The monomer–dimer gas on the square–octagon lattice

The infinite square–octagon lattice has sites A, B, C and D in each cell (r₁,r₂). The bonds are A–B, A–C, A–D(0,−1), B–C(−1,0), B–D, C–D and their translates, where a bare letter means cell 0. Dimers cover bonds, no two sharing a site, with activity z = 1. Bound the pressure p = lim (ln Z)/N per site.

Bounds are rounded outwards (lower ones down, upper ones up). Gaps and percentages come from the printed numbers.

By Heilmann–Lieb the matching polynomial's roots are real, with squares x ≤ 4(3 − 1) = 8. So p is the mean of g(x) = ½ ln(1 + x), whose derivatives alternate in sign. By Godsil, ⟨xᵏ⟩ counts closed walks of length 2k on the tree of self-avoiding paths.

From any site, the paths of 1, 2, … steps number 3, 6, 12, 22, 42, and the closed walks of 2, 4, … steps 3, 3² + 3×2 = 15, 3³ + 2×3×6 + 3×2² + 12 = 87, then 541 and 3503.
With one ring of 4 bonds per cell, the mean first departs from that on the tree of all non-reversing paths at k = 4: 543 − 8×1/4 = 541.

For k = 0, 1, …, the moments mₖ = ⟨xᵏ⟩ begin 1, 3, 15, 87, 541, 3503, 23295, 157895. The means of (8 − x)xᵏ begin 5, 9, 33, 155, 825, 4729.

A Gauss, Radau or Lobatto rule replaces the spectrum by a few weighted nodes with the same moments up to order K, fixing none, one or both ends of x's range as nodes. The others are the roots of a polynomial that is orthogonal under the weight which vanishes at those ends. The rule integrates a Hermite interpolant of g, whose remainder has one sign, so rules with a node at 0 give lower bounds and the others upper bounds.
K = 1: Lobatto gives (5/8) g(0) + (3/8) g(8), so p ≥ 0.411.
   Gauss gives g(3), so p ≤ 0.694.
K = 2: Radau gives (2/5) g(0) + (3/5) g(5), so p ≥ 0.537.
   Radau gives (25/31) g(9/5) + (6/31) g(8) ≈ 0.415 + 0.213, so p ≤ 0.628.
K = 3: Lobatto gives (7/22) g(0) + (81/143) g(11/3) + (3/26) g(8) ≈ 0 + 0.436 + 0.127, so p ≥ 0.563.
   Gauss, from the roots of x² − 7x + 6, gives (3/5) g(1) + (2/5) g(6) ≈ 0.2079 + 0.3892, so p ≤ 0.598.
K = 4: Radau, from the roots of 6x² − 53x + 91, gives (22/91) g(0) + (81/175) g(7/3) + (96/325) g(13/2) ≈ 0 + 0.2786 + 0.2976, so p ≥ 0.576.
   Radau, from the roots of 42x² − 239x + 153, gives 0.5146 g(0.7351) + 0.4144 g(4.955) + (66/929) g(8) ≈ 0.142 + 0.370 + 0.078, so p ≤ 0.590.
K = 5: Lobatto, from the roots of 153x² − 1155x + 1600, gives 0.2073 g(0) + 0.420968 g(1.82787) + 0.326033 g(5.72115) + (393/8608) g(8) ≈ 0 + 0.21880 + 0.31059 + 0.05016, so p ≥ 0.5795.
   Gauss, from the roots of 33x³ − 357x² + 959x − 393, gives 0.41832 g(0.4978) + 0.35464 g(3.516) + 0.22704 g(6.805) ≈ 0.0845 + 0.2673 + 0.2333, so p ≤ 0.5851.
K = 6: Radau, from the roots of 393x³ − 5013x² + 18147x − 16229, gives 0.1720 g(0) + 0.36337 g(1.3353) + 0.28557 g(4.4138) + 0.179024 g(7.00660) ≈ 0 + 0.15409 + 0.24116 + 0.18621, so p ≥ 0.5814.
   Radau, from the roots of 1327x³ − 12579x² + 28453x − 9331, gives 0.3691 g(0.3936) + 0.33502 g(2.878) + 0.26571 g(6.208) + 0.030131 g(8) ≈ 0.0613 + 0.2270 + 0.2624 + 0.0331, so p ≤ 0.5838.

Gaps are relative to the last row's midpoint, p ≈ 0.583, and some odd K are skipped.
K | p ≥ | p ≤ | gap/p
6 | 0.5814 | 0.5838 | 0.41%
7 | 0.5820 | 0.5831 | 0.19%
8 | 0.58235 | 0.58280 | 0.077%
10 | 0.582522 | 0.582611 | 0.015%
12 | 0.582555 | 0.582574 | 0.0033%
14 | 0.5825627 | 0.5825666 | 0.00067%
16 | 0.58256421 | 0.58256504 | 0.00014%
These rules and 16 exact moments took 0.1 s. The Mayer series begins 3/2 − 15/4 + 29/2 − 541/8 ≈ −55.38, with growing terms. At K = 8, knowing only x ≤ 16 gives p ≤ 0.58292, and having no ceiling p ≤ 0.58302, which multiply the gap by 1.3 and 1.5.

The covered share of the sites is ρ = ⟨zx/(1 + zx)⟩. Its derivatives in x alternate too, and the rules without the top node are Padé approximants. These are the first few.
ρ ≤ 3z/(1 + 3z) = 0.7500
ρ ≥ 3z/(1 + 5z) = 0.5000
ρ ≤ (3z + 6z²)/(1 + 7z + 6z²) ≤ 0.6429
ρ ≥ (18z + 69z²)/(6 + 53z + 91z²) = 0.5800
ρ ≤ (99z + 576z² + 393z³)/(33 + 357z + 959z² + 393z³) ≤ 0.6131
K = 16 gives 0.6026782 ≤ ρ ≤ 0.6026878. The Bethe approximation, which ignores rings, gives p ≈ 0.58158, and that lies 0.17% of p below the lower bound. As z → ∞, the upper rule for ½⟨ln x⟩ puts the entropy of close-packed dimers at most 0.2131 per site, where the Brègman–Kahn–Lovász bound ln(3!)/6 is 0.2987.